Confinement by zero-point motion across flat valleys

A particle in two dimensions has H = −∇² + V with V = 2x²y² (ħ²/2m = 1). E₀ is its lowest energy. V vanishes along every axis. Show that the spectrum is discrete all the same, and enclose E₀.

Bounds are rounded outwards (lower ones down, upper ones up), and the constant 1.018 is rounded down. Percentage gaps come from the rounded numbers as printed.

Split each term 2kx²y² of V into equal halves. One borrows a share s of y's kinetic energy, with −s∂²/∂y² + kx²y² ≥ √(sk)|x|, and the other borrows likewise from x. What is left separates, and −μ∂²/∂x² + g|x| ≥ 1.018(μg²)^(1/3) by the first zero of Ai′. That operator has a discrete spectrum, so H has too.

Let x lend 4/9 and y lend 4/9 to each term that contains it. Then
  x: μ = 1 − (4/9) = 5/9, g = √((4/9)·1) = 2/3, μg² = 20/81
  y: μ = 1 − (4/9) = 5/9, g = √((4/9)·1) = 2/3, μg² = 20/81
so E₀ ≥ 1.018[(20/81)^(1/3) + (20/81)^(1/3)] > 1.277.

Upper bound. Let ψ² be Gaussian with variances (α, β) and mean 0, so that its kinetic energy is 1/(4α) + 1/(4β). Here ⟨V⟩ = 2αβ. With α = 1/2 and β = 1/2, E₀ ≤ (1/2 + 1/2) + 1/2 = 3/2 = 1.5.

So 1.277 ≤ E₀ ≤ 1.500, a gap of 15% of the upper bound.